Consistent marginals for the spin-3/2 Heisenberg J₁–J₂ chain with biquadratic exchange

Each site n ∈ ℤ has a spin Sₙ of length 3/2 (ħ = 1), and

H = Σₙ [Sₙ·Sₙ₊₁ + Sₙ·Sₙ₊₂ + 0.5 [(Sₙ·Sₙ₊₁)² + (Sₙ·Sₙ₊₂)²]].

Bound the ground-state energy per site, e, by requiring a cluster's density matrix to look translation invariant.

Gaps and percentages come from the printed, rounded numbers, unless stated otherwise.

On S₁…S₅, sharing each term equally among its copies gives

K = (1/4) (S₁·S₂ + S₂·S₃ + S₃·S₄ + S₄·S₅) + (1/3) (S₁·S₃ + S₂·S₄ + S₃·S₅) + (1/8) [(S₁·S₂)² + (S₂·S₃)² + (S₃·S₄)² + (S₄·S₅)²] + (1/6) [(S₁·S₃)² + (S₂·S₄)² + (S₃·S₅)²],

whose translates add up to H. The lowest sectors of K begin at 0.931 for total spin ½ (20 multiplets), 0.818 for 3/2 (34) and 1.260 for 5/2 (36). So e ≥ 0.818 (bounds are verified and rounded outwards). Averaged over translations, the true state has the same reduced density matrix (marginal) on S₁…S₄ and S₂…S₅, and minimizing ⟨K⟩ under that condition raises the bound to 1.036. To see what matters, each row below requires one more operator to have the same mean on all its copies in the cluster. Each was picked for its gain and simplicity, from up to 13 tried at that step.

operator | copies' means in the previous optimal density matrix | e ≥ | part of the full gain so far | lost if only this row is dropped (from unrounded values)
{Sₙ·Sₙ₊₁, Sₙ₊₁·Sₙ₊₂} (anticommutator) | 2.52, 0.72, 2.52 | 0.910 | 42% | 3%
(Sₙ·Sₙ₊₂)² | 3.43, 2.70, 3.43 | 0.939 | 56% | 11%
{Sₙ₊₁·Sₙ, Sₙ·Sₙ₊₂} (anticommutator) | 2.66, 1.58, 0.74 | 0.965 | 67% | 17%
{Sₙ·Sₙ₊₂, Sₙ₊₂·Sₙ₊₁} (anticommutator) | 0.20, 1.50, 2.58 | 0.999 | 83% | 17%
(Sₙ·Sₙ₊₁)³ | −8.08, −10.08, −10.08, −8.08 | 1.014 | 90% | 9%
(Sₙ·Sₙ₊₂)³ | −7.57, −8.18, −7.57 | 1.019 | 92% | 2%

The multipliers of these conditions add terms that cancel between translates. Rounded, they give the certificate

K′ = 0.25 S₁·S₂ + 0.25 S₂·S₃ + 0.25 S₃·S₄ + 0.25 S₄·S₅ + 0.33 S₁·S₃ + 0.34 S₂·S₄ + 0.33 S₃·S₅ + 0.12 (S₁·S₂)² + 0.13 (S₂·S₃)² + 0.13 (S₃·S₄)² + 0.12 (S₄·S₅)² + 0.22 (S₁·S₃)² + 0.06 (S₂·S₄)² + 0.22 (S₃·S₅)² + 0.02 {S₁·S₂, S₂·S₃} − 0.04 {S₂·S₃, S₃·S₄} + 0.02 {S₃·S₄, S₄·S₅} + 0.04 {S₂·S₁, S₁·S₃} − 0.04 {S₄·S₃, S₃·S₅} − 0.04 {S₁·S₃, S₃·S₂} + 0.04 {S₃·S₅, S₅·S₄} + 0.01 (S₁·S₂)³ − 0.01 (S₂·S₃)³ − 0.01 (S₃·S₄)³ + 0.01 (S₄·S₅)³ + 0.01 (S₁·S₃)³ − 0.02 (S₂·S₄)³ + 0.01 (S₃·S₅)³.

The lowest sectors of K′ begin at 1.039 for total spin ½, 1.0169 for 3/2 and 1.036 for 5/2. So e ≥ 1.016. The last row's 1.019 uses the multipliers before rounding, and the full 1.036 uses all the conditions, in separate certificates.

Matrix-product states of bond dimension χ give e ≤ 2.024 (χ = 2), 1.587 (χ = 4), 1.476 (χ = 8), 1.401 (χ = 16) and 1.353 (χ = 32). The best product state found has 2.450, so the correlation energy is about 1.097. The table's three lower bounds impose no condition, equal means for the terms of H, and equal marginals. The gap from the third to 1.353 is given relative to the correlation energy.

cluster | states | no condition | terms of H | marginals | gap | time
S₁S₂S₃ | 64 | 0.1875 | 0.1875 | 0.1875 | 106% | 0.09 s
S₁…S₄ | 256 | 0.205 | 0.228 | 0.228 | 103% | 0.2 s
S₁…S₅ | 1024 | 0.818 | 0.978 | 1.036 | 29% | 0.4 s
S₁…S₆ | 4096 | 0.994 | 1.083 | 1.184 | 15% | 3 s

Hence 1.184 ≤ e ≤ 1.353. The lower bound comes from the marginals on S₁…S₆, by a separate certificate that is not printed. On S₁…S₆, operators outside H close 37% of the gap left at 1.083.

uncertified mean (a selection) | optimum on 5 spins | on 6 | trial state
Sₙ·Sₙ₊₁ | −1.173 | −1.223 | −1.292
Sₙ·Sₙ₊₂ | −1.154 | −1.058 | −1.187
(Sₙ·Sₙ₊₁)² | 2.991 | 3.140 | 3.456
(Sₙ·Sₙ₊₂)² | 3.735 | 3.791 | 4.208
{Sₙ·Sₙ₊₁, Sₙ₊₁·Sₙ₊₂} | 1.790 | 2.089 | 2.488
{Sₙ₊₁·Sₙ, Sₙ·Sₙ₊₂} | 1.129 | 1.013 | 1.397
{Sₙ·Sₙ₊₂, Sₙ₊₂·Sₙ₊₁} | 1.129 | 1.013 | 1.397
(Sₙ·Sₙ₊₁)³ | −8.522 | −8.883 | −8.811

The optimum has entropy 2.00 bits on S₁…S₅ but 3.04 on S₁…S₄, a drop that no translation-invariant state can have. On S₁…S₆ the drop is 0.68 bits.

With coefficient g on O = (Sₙ·Sₙ₊₁)² + (Sₙ·Sₙ₊₂)², equal marginals within S₁…S₅ and freshly optimized trial states with χ ≤ 16 give:

g | e ≥ | e ≤ | product state | gap | ⟨O⟩ at the optimum | in the trial state
0.25 | −0.818 | −0.635 | 0.092 | 25% | 8.727 | 8.560
0.5 | 1.036 | 1.401 | 2.450 | 35% | 6.726 | 7.631
0.75 | 2.689 | 3.232 | 4.670 | 38% | 6.517 | 7.151
1 | 4.301 | 4.996 | 6.839 | 38% | 6.391 | 6.973
1.5 | 7.459 | 8.421 | 11.122 | 36% | 6.261 | 6.744